The vertical singlet–triplet gap of GaAs, by partitioning

GaAs has a bond of 2.59 Å, with z pointing from Ga to As. Ĥ is the Coulomb Hamiltonian of 8 electrons (56 more are frozen) in 8 orbitals: 13σ² 14σ² 15σ² 7π² of Hartree–Fock (ROHF) in cc-pVTZ, and the 3 virtual combinations closest to the STO-3G space. Its rounded integrals define a finite-basis problem, not the continuum one. Energies are in mEh, with totals counted from E(ROHF) = −4157.526 Eh. The spin-averaged Fock levels are 13σ −699 (87% on As), 14σ −448 (73% on Ga), 15σ −271, 7π −148 (94% on As), 8π 122 (94% on Ga) and 16σ 264 (65% on Ga). Percentages are uncertified weights of orbitals on atoms and, below, of vectors in excitations i → a of the ROHF determinant (only the largest are listed). The active orbitals are then relaxed to minimize the mean energy of the two states below (CASSCF), and keep their names.

Bound G = E(triplet) − E(singlet) between the lowest states of each spin in these orbitals (labels in C₂v), from growing sets of perturbatively selected configurations. Bounds are rounded outwards. Widths are taken from the printed bounds; other table entries, intermediate steps and diagnostics use unrounded values.

As an exception, the bounds on G come from the printed bounds on the two energies. The Ritz bound U is rounded up.

Each set starts from the heaviest configuration in its spin's lowest state, as found by an untimed diagonalization. The kept configurations give a Ritz bound U, with residual r. Replacing Ĥ's block among the others by anything smaller gives a lower bound, as a small Schur complement. Two choices are a flat floor q, and a scaled diagonal U + κ(D − U), with D each configuration's mean energy. The best q and κ are found from that whole block, and proved by Cholesky factorizations. For small r, the scaled bound is usually about U − e₂/κ, where e₂ = Σr²/(D − U) is the second-order correction.

The singlet (492 ¹A₁ states) starts from another filling of 7π². Left outside is a state that is 87% other fillings of 7π², too low for a useful κ. With a residual norm of 184.31 and q = 7, the flat bound is 33.52 − √(26.52² + 184.31²) ≈ −152.7.
kept | ms | U | ‖r‖ | q | flat bound | e₂ | κ | scaled bound | state that limits κ
1 | 17 | 60.1 | 184 | 7 | −152.7 | – | – | – | 87% other fillings of 7π²
5 | 29 | 32.9 | 149 | 39 | −122.1 | 30.3 | 0.02 | −117.4 | 52% 15σ² → 7π²
16 | 29 | 15.0 | 110 | 40 | −109.3 | 15.4 | 0.10 | −79.4 | 52% 15σ² → 7π²
44 | 32 | 0.2 | 58.9 | 70 | −95.8 | 3.00 | 0.25 | −41.8 | 60% 15σ² → 7π²
104 | 36 | −2.8 | 26.4 | 101 | −95.4 | 0.479 | 0.32 | −47.0 | 64% 15σ² → 7π²
225 | 66 | −3.2 | 11.7 | 103 | −193.5 | 0.0766 | 0.33 | −44.5 | 64% 15σ² → 7π²
With 104 kept, the scaled bound is 44 under the uncertified −3.322, and the flat one 92. Plain U − e₂ is no bound: with 5 kept it gives 2.6, above that −3.322. The estimate e₂/κ = 0.23 fails in the last row, whose scaled bound is 41 below U.

The triplet (584 ³A₂ states) starts from ROHF's occupations. Its largest second-order terms are 9.28 (14σ² → 8π²), 8.21 (14σ 15σ → 8π²) and 5.83 (15σ² → 16σ²). With a residual norm of 169.77 and q = 123, the flat bound is 62.08 − √(60.92² + 169.77²) ≈ −118.3.
kept | ms | U | ‖r‖ | q | flat bound | e₂ | κ | scaled bound | state that limits κ
1 | 46 | 1.2 | 170 | 123 | −118.3 | 42.5 | 0.45 | −73.9 | 53% 7π → 8π
5 | 48 | −8.1 | 154 | 123 | −117.6 | 34.2 | 0.46 | −72.9 | 54% 7π → 8π
18 | 43 | −31.4 | 98.6 | 124 | −80.3 | 11.3 | 0.49 | −53.4 | 53% 7π → 8π
50 | 47 | −39.4 | 58.7 | 147 | −59.7 | 2.98 | 0.53 | −45.4 | 32% 15σ² → 8π²
120 | 55 | −42.1 | 30.6 | 284 | −46.2 | 0.674 | 0.55 | −43.6 | 39% 15σ² → 8π²
264 | 98 | −42.71 | 13.5 | 287 | −43.46 | 0.109 | 0.55 | −42.94 | 41% 15σ² → 8π²
With 120 kept, the scaled bound is 0.76 under the uncertified −42.836, and the flat one 3.4. Plain U − e₂ is no bound: with 1 kept it gives −41.3, above that −42.836. Ignoring the signs outside the kept 120, as Gershgorin's discs do, would cut κ from 0.55 to −0.09.

Factorizations show that no other symmetry of either spin in this space falls below its bound. Row by row, with the better lower bound, G lies in [−134.0, 153.9], [−105.8, 109.3], [−68.4, 48.0], [−45.6, 2.4], [−40.8, 4.9] and [−39.74, 1.79]. The last is [−1.1, 0.1] eV, with a width of 105% of the uncertified |G| = 39.51 mEh. The order of the two spins is not decided.

Varying Ga–As, with new orbitals and about 45% kept:
Ga–As | singlet | energy | triplet | energy | G
2.30 Å | ¹B₁, 79% 15σ → 7π | [−16.03, −15.63] | ³B₁, 80% 15σ → 7π | [−33.52, −32.97] | [−17.89, −16.94]
2.59 Å | ¹A₁, 93% other fillings of 7π² | [−44.5, −3.2] | ³A₂, 93% ROHF's occupations | [−42.94, −42.71] | [−39.74, 1.79]
3.00 Å | ¹A₁, 91% other fillings of 7π² | [8.00, 8.12] | ³A₂, 91% ROHF's occupations | [−32.41, −32.28] | [−40.53, −40.28]
3.50 Å | ¹A₁, 88% other fillings of 7π² | [32.083, 32.121] | ³A₂, 84% ROHF's occupations | [−12.592, −12.564] | [−44.713, −44.647]
4.10 Å | ¹A₁, 78% other fillings of 7π² | [54.570, 54.578] | ³A₂, 64% ROHF's occupations | [1.997, 2.004] | [−52.581, −52.566]